A donor with three different masses

The masses along x, y and z are 1, 5/3 and 2.5. In effective atomic units H = ½p_x² + 0.3p_y² + 0.2p_z² − 1/r. Enclose E, the lowest level with even parity under x → −x, even parity under y → −y and odd parity under z → −z, in the 3D continuum.

Bounds are rounded outwards (lower ones down, upper ones up). Gaps and percentages come from the printed numbers.

Lowering every inverse mass to 0.4 leaves a Coulomb level with n = 2, so E ≥ −1/(2·0.4·2²) ≥ −0.3125. The kinetic energy contains 0.2(p_x² + p_y² + p_z²) and 0.1(p_x² + p_y²). Each can take part of the charge, as a Coulomb problem in 3 and 2 dimensions with n ≥ 2 and 1/2. Shares in the ratio 1.6 : 0.05 give E ≥ −1/3.3 ≥ −0.3031. From above, the trial function r e^(−λr) with nℓ, abs(m) = 2p, 0 has ⟨H⟩ = 0.28λ² − 0.5λ, and λ = 0.89 gives E ≤ −0.2232.

To prove E ≥ ε, show that H − ε has no negative eigenvalue. For a share t of the kinetic energy, write H − ε = [t(p² + λ²)/2 − 1/r] + W. The bracket is diagonal in the Sturmians, which are Coulomb functions with the common exponent λ and ⟨1/r⟩ = 1. Its entries are tλn − 1, with n = radial nodes + ℓ + 1, so only the first few are negative. W is a sum of squares ‖Xψ‖². Projecting each Xψ on a few Sturmians can only lower it, and leaves a finite matrix (Bazley–Fox).

Take t = 0.4, λ = 1.1 and ε = −0.2421, so that W = 0.3p_x² + 0.1p_y² + 0.0001. Drop the last term, which is positive. Let c₁ to c₈ be ψ's coefficients on (nℓ, abs(m)) = (2p, 0), (3p, 0), (4p, 0), (4f, 2), (4f, 0), (5p, 0), (5f, 2), (5f, 0). The bracket is nonnegative on all others, and on these it gives
  −0.12c₁² + 0.32c₂² + 0.76c₃² + 0.76c₄² + 0.76c₅² + 1.2c₆² + 1.2c₇² + 1.2c₈².
Projected on n ≤ 4, the term in p_x² adds
  0.1257(c₁ + (3/8)c₂ − (√10/10)c₃ − (√6/2)c₄ + (3√10/10)c₅ − (3√5/40)c₆ − (√3/4)c₇ + (3√5/20)c₈)²
  + 0.1238(c₂ − (√5/5)c₆ − (2√3/3)c₇ + (2√5/5)c₈)².
The term in p_y² adds
  0.04190(c₁ + (3/8)c₂ − (√10/10)c₃ + (√6/2)c₄ + (3√10/10)c₅ − (3√5/40)c₆ + (√3/4)c₇ + (3√5/20)c₈)²
  + 0.04125(c₂ − (√5/5)c₆ + (2√3/3)c₇ + (2√5/5)c₈)².
The sum has the diagonal 0.0476, 0.509, 0.777, 1.01, 0.911, 1.24, 1.45, 1.35. Eliminating c₈ down to c₁ gives the pivots 1.35, 1.44, 1.23, 0.908, 0.996, 0.773, 0.473, 0.0047. With no negative pivots, E ≥ −0.2421.

Now every square is projected on n ≤ N + 1 and ℓ ≤ max ℓ + 1. The upper bound is Rayleigh–Ritz's on n ≤ N, with its own λ, and both are checked in interval arithmetic.
N | max ℓ | functions | λ | t | lower | upper | gap/binding | seconds, given λ
2 | 1 | 1 | 1.1 | 0.4 | −0.2436 | −0.223 | 0.088 | 0.04
3 | 2 | 2 | 1.1 | 0.39 | −0.2403 | −0.223 | 0.074 | 0.04
4 | 3 | 5 | 1.5 | 0.2 | −0.2354 | −0.23342 | 0.0085 | 0.04
6 | 5 | 14 | 1.5 | 0.2 | −0.23439 | −0.234113 | 0.0012 | 0.05
8 | 7 | 30 | 2 | 0.11 | −0.234254 | −0.2341926 | 2.6e-4 | 0.06
11 | 10 | 70 | 2 | 0.11 | −0.2342064 | −0.2341982 | 3.5e-5 | 0.06
15 | 11 | 154 | 2.5 | 0.074 | −0.2342007 | −0.23419956 | 4.9e-6 | 0.1
21 | 13 | 336 | 3 | 0.052 | −0.23419976 | −0.23419965 | 4.7e-7 | 0.3
The binding energy obeys 0.23419965 ≤ −E ≤ 0.23419976, and relative gaps use its lower end. The earlier lower bounds fall short of the best upper one by 33% (heaviest mass), 29% (split charge) and 3.4% (the worked projection).

At N = 11 and ε = −0.2342064, W = 0.445p_x² + 0.245p_y² + 0.145p_z² + 0.0142064. Without the term in p_x², the bound is −0.36; without p_y², the bound is −0.310; without p_z², the bound is −0.45.

Keeping only the lowest angular momenta, at N = 11 and the same λ, with t searched afresh:
max ℓ | its weight in ψ at N = 21 (uncertified) | lower | upper
1 | 0.9690 | −0.249 | −0.223
3 | 0.0301 | −0.23461 | −0.23369
5 | 8.7e-4 | −0.234222 | −0.234178
7 | 2.6e-5 | −0.2342068 | −0.2341975

The best Ritz function's moments (uncertified), with the first trial's in brackets, are ⟨1/r⟩ ≈ 0.468 (0.445), ⟨x²⟩ ≈ 2.63 (1.89), ⟨y²⟩ ≈ 1.85 (1.89), ⟨z²⟩ ≈ 4.20 (5.68), ⟨p_x²⟩ ≈ 0.117 (0.158), ⟨p_y²⟩ ≈ 0.163 (0.158) and ⟨p_z²⟩ ≈ 0.634 (0.475).

Other levels, bounded the same way:
sector | level | lower | upper | level − E ≥ | ≤
even in x, even in y, even in z | 1 | −0.78894 | −0.78883 | −0.55475 | −0.55463
even in x, odd in y, even in z | 1 | −0.20092 | −0.20089 | 0.03327 | 0.03331
even in x, odd in y, odd in z | 1 | −0.10043 | −0.10041 | 0.13376 | 0.13379

Varying the mass along z:
mass along z | binding at least | at most
0.75 | 0.11455 | 0.11457
1.75 | 0.19197 | 0.19199
2.5 | 0.23419 | 0.23420
3.5 | 0.27964 | 0.27965